A wire network of eight cells at flux 1/6 per square

· 1 2 3 ·
2 2 2 4 ·
5 6 6 7 8

Equal digits mark the unit squares of one cell, and thin wires follow the cells' outlines. With f = 1/6 flux quanta per square, bound the lowest eigenvalue λ of (−i d/ds − a)², where a is the vector potential along a wire and junctions are Kirchhoff. In a superconductor, λ sets the Little–Parks shift of Tc.

Bounds are rounded outwards (lower ones down, upper ones up). Percentages come from the printed bounds.

From the picture's lower left corner, the junctions are at A(2, 3), B(3, 3), C(1, 2), D(3, 2), E(4, 2), F(0, 1), G(1, 1), H(3, 1), I(4, 1), J(1, 0), K(3, 0), L(4, 0). A ring of length P whose flux is δ from an integer costs at least (2πδ/P)². Share out each wire's kinetic energy among rings:

cells enclosed | wires | P | flux | level | share | share×level ≥
1 | AC AC′ | 4 | 1/6 | π²/144 | 1/2 | 0.0342
2 | AB AC BD CF DH FG GH | 10 | 2/3 | π²/225 | 1/4 | 0.0109
5 | FG FJ GJ | 4 | 1/6 | π²/144 | 1/2 | 0.0342
8 | IL IL′ | 4 | 1/6 | π²/144 | 1/4 | 0.0171
3, 4 | BD BE DH EI HI | 6 | 1/3 | π²/81 | 1/4 | 0.0304
6, 7 | GH GJ HI IL JK KL | 8 | 1/2 | π²/64 | 1/4 | 0.0385
4, 7, 8 | DE DH EI HK IL′ KL | 8 | 1/2 | π²/64 | 1/4 | 0.0385
1, 2, 3, 4, 6 | AB AC′ BE CF EI FG GJ HI HK JK | 14 | 3/2 | π²/196 | 1/4 | 0.0125
1, 2, 3, 5, 6 | AB AC′ BE CF DE DH FJ HK JK | 14 | 3/2 | π²/196 | 1/4 | 0.0125
2, 4, 5, 6, 7 | AB AC BD CF DE EI FJ IL JK KL | 14 | 3/2 | π²/196 | 1/4 | 0.0125

No wire's shares may exceed 1 in all, and each wire collects share×level from every ring through it. The phase θ is for later.

wire | cells beside it | ℓ | θ = 2πf∫x dy | share used | cost per probability
AB | 2 | 1 | 0 | 1 | 0.0109 + 0.0125 + 0.0125 + 0.0125 = 0.0484
AC | 1, 2 | 2 | −2π/3 | 1 | 0.0342 + 0.0109 + 0.0125 = 0.0576
AC′ | 1 | 2 | −π/3 | 1 | 0.0342 + 0.0125 + 0.0125 = 0.0592
BD | 2, 3 | 1 | −π | 3/4 | 0.0109 + 0.0304 + 0.0125 = 0.0538
BE | 3 | 2 | −4π/3 | 3/4 | 0.0304 + 0.0125 + 0.0125 = 0.0554
CF | 2 | 2 | 0 | 1 | 0.0109 + 0.0125 + 0.0125 + 0.0125 = 0.0484
DE | 3, 4 | 1 | 0 | 3/4 | 0.0385 + 0.0125 + 0.0125 = 0.0635
DH | 2, 4 | 1 | −π | 1 | 0.0109 + 0.0304 + 0.0385 + 0.0125 = 0.0923
EI | 4 | 1 | −4π/3 | 1 | 0.0304 + 0.0385 + 0.0125 + 0.0125 = 0.0939
FG | 2, 5 | 1 | 0 | 1 | 0.0109 + 0.0342 + 0.0125 = 0.0576
FJ | 5 | 2 | 0 | 1 | 0.0342 + 0.0125 + 0.0125 = 0.0592
GH | 2, 6 | 2 | 0 | 1/2 | 0.0109 + 0.0385 = 0.0494
GJ | 5, 6 | 1 | −π/3 | 1 | 0.0342 + 0.0385 + 0.0125 = 0.0852
HI | 4, 7 | 1 | 0 | 3/4 | 0.0304 + 0.0385 + 0.0125 = 0.0814
HK | 6, 7 | 1 | −π | 3/4 | 0.0385 + 0.0125 + 0.0125 = 0.0635
IL | 7, 8 | 1 | −4π/3 | 3/4 | 0.0171 + 0.0385 + 0.0125 = 0.0681
IL′ | 8 | 3 | −5π/3 | 1/2 | 0.0171 + 0.0385 = 0.0556
JK | 6 | 2 | 0 | 1 | 0.0385 + 0.0125 + 0.0125 + 0.0125 = 0.0760
KL | 7 | 1 | 0 | 3/4 | 0.0385 + 0.0385 + 0.0125 = 0.0895

The cheapest wire bounds the whole, so λ ≥ 0.0484, set by AB and CF. From above, London's trial state has constant modulus. If its phase winds (0, 1, 0, 0, 0, 0, 0, 0) times around the cells, its loop currents 2πj obey Kirchhoff's equations, with lengths as resistances and winding − flux as the source:

4j₁ − 2j₂ = −1/6
−2j₁ + 10j₂ − j₃ − j₄ − j₅ − 2j₆ = 1 − 2/3
−j₂ + 4j₃ − j₄ = −1/6
−j₂ − j₃ + 4j₄ − j₇ = −1/6
−j₂ + 4j₅ − j₆ = −1/6
−2j₂ − j₅ + 6j₆ − j₇ = −1/3
−j₄ − j₆ + 4j₇ − j₈ = −1/6
−j₇ + 4j₈ = −1/6

Thus j ≈ (−0.05030, −0.01726, −0.06819, −0.08884, −0.06846, −0.08992, −0.10322, −0.06747), and Σj×(right side) ≈ 0.09863. Times 4π², over the total length 28, this gives λ ≤ 0.1391. The windings (0, 1, 0, 0, 0, 1, 0, 0) give the next-lowest value, 0.1805.

Solving on each wire gives an exact count. The levels below k² number Σ⌊kℓ/π⌋ plus the negative pivots of the Hermitian matrix with diagonal Σ cot kℓ and off-diagonals −Σexp(iθ)/sin kℓ.

Here every kℓ is below π, so only the pivots count.

k | pivots, A to L | count
0.331 | 5.48, 5.37, 1.93, 6.54, 4.30, 3.88, 4.66, 7.02, 4.97, 0.651, 1.79, 0.046 | 0
0.3311 | 5.47, 5.37, 1.93, 6.54, 4.29, 3.87, 4.66, 7.01, 4.96, 0.646, 1.76, −0.0073 | 1

The count gives 0.109561 ≤ λ ≤ 0.109628. The rings reach 44% of that upper bound, and London's exceeds it by 27%.

The three methods at this and other fields:

flux f | rings' bound, best shares | λ | London's bound | windings
1/12 | 0.0312 | 0.0662 to 0.0663 | 0.0727 | (0, 1, 0, 0, 0, 0, 0, 0)
1/6 | 0.0487 | 0.109561 to 0.109628 | 0.140 | (0, 1, 0, 0, 0, 0, 0, 0)
1/4 | 0.0683 | 0.173 to 0.174 | 0.229 | (0, 1, 0, 0, 0, 1, 0, 0)
1/3 | 0.0392 | 0.241 to 0.242 | 0.345 | (0, 2, 0, 0, 0, 1, 0, 0)
5/12 | 0.0571 | 0.278 to 0.279 | 0.395 | (0, 2, 0, 1, 0, 1, 0, 0)
1/2 | 0.0846 | 0.318 to 0.319 | 0.440 | (0, 2, 0, 1, 1, 1, 0, 1)